Temple and Schur bounds for Cu₃Cr as an open chain of 4

Sites 1, 3, 4 are Cu²⁺ (s = 1/2); site 2 is Cr³⁺ (s = 3/2). H = Σ J Sᵢ·Sⱼ over 3 bonds (model values, cm⁻¹):
J = 25 on 1–2, 2–3
J = −20 on 3–4
Bound E(S), the lowest energy of total spin S, and find the ground state's spin.

Bounds are rounded outwards (lower ones down, upper ones up), and the squared elements w and the terms of Schur's sum are rounded up. Errors and differences come from the printed numbers.

With S(…) summing spins, H is H₀ = 25 S(1,3)·S₂ plus V = −20 S₃·S₄. If S(1,3) and S(1,2,3) have spins a and b, H₀ has Kambe's levels ε = −12.5 a(a+1) + 12.5 b(b+1) − 46.875. Also −20 S₃·S₄ ≥ −20×(1/2)×(1/2) = −5.

By Weyl, a sector's nth level is at least its nth ε − 5; ρ is this bound for n = 2. Its first Kambe state has ⟨H⟩ = η ≥ E, where each bond of V adds J × projection factors × the dot product of the groups it joins. V's squared elements w to other states follow from 6j symbols, and only nonzero ones are listed. Temple gives E ≥ η − Σw/(ρ − η) if η < ρ. The Schur complement gives E ≥ L if L < ρ and Σ w/(ε − 5 − L) ≤ η − L.

S = 1, 3 multiplets: (a, b) = (1, 1/2) at ε = −62.5, (1, 3/2) at −25, (0, 3/2) at 0.
  η = −62.5 − 20×(−1/3)×(1/4) = −365/6, between −60.834 and −60.833, and ρ = −30.
  To (1, 3/2) at −25: w = 20²×5/36 < 55.56
  To (0, 3/2) at 0: w = 20²×1/12 < 33.34
  Temple: E ≥ −60.834 − 88.9/30.833 ≥ −63.72.
  Schur: L = −63.09 works, as 55.56/33.09 + 33.34/58.09 ≤ 1.68 + 0.574 = 2.254 ≤ 2.256.

S = 0, 1 multiplet: (a, b) = (1, 1/2) at ε = −62.5.
  η = −62.5 − 20×(−1/3)×(−3/4) = −67.5, which is E.

Diagonalization certifies −62.537 ≤ E(1) ≤ −62.536. Errors from that upper end, relative to η − E ≈ −60.833 + 62.536 = 1.703, with Schur and Ritz keeping the lowest Kambe states exactly:
  Weyl: ≥ −67.5 (291%)
  Temple: ≥ −63.72 (70%)
  1 state: ≥ −63.09 (33%), ≤ −60.833 (100%)
  2 states: ≥ −62.566 (1.8%), ≤ −62.20 (20%)
Second-order perturbation theory, −60.833 − 55.56/37.5 − 33.34/62.5 ≈ −62.85, is too low by 18% of η − E.

For other spins Weyl gives E(2) ≥ −30 from (1, 3/2), E(3) ≥ 32.5 from (1, 5/2). So S = 0 is lowest, by between −62.537 + 67.5 = 4.963 and −62.536 + 67.5 = 4.964 cm⁻¹.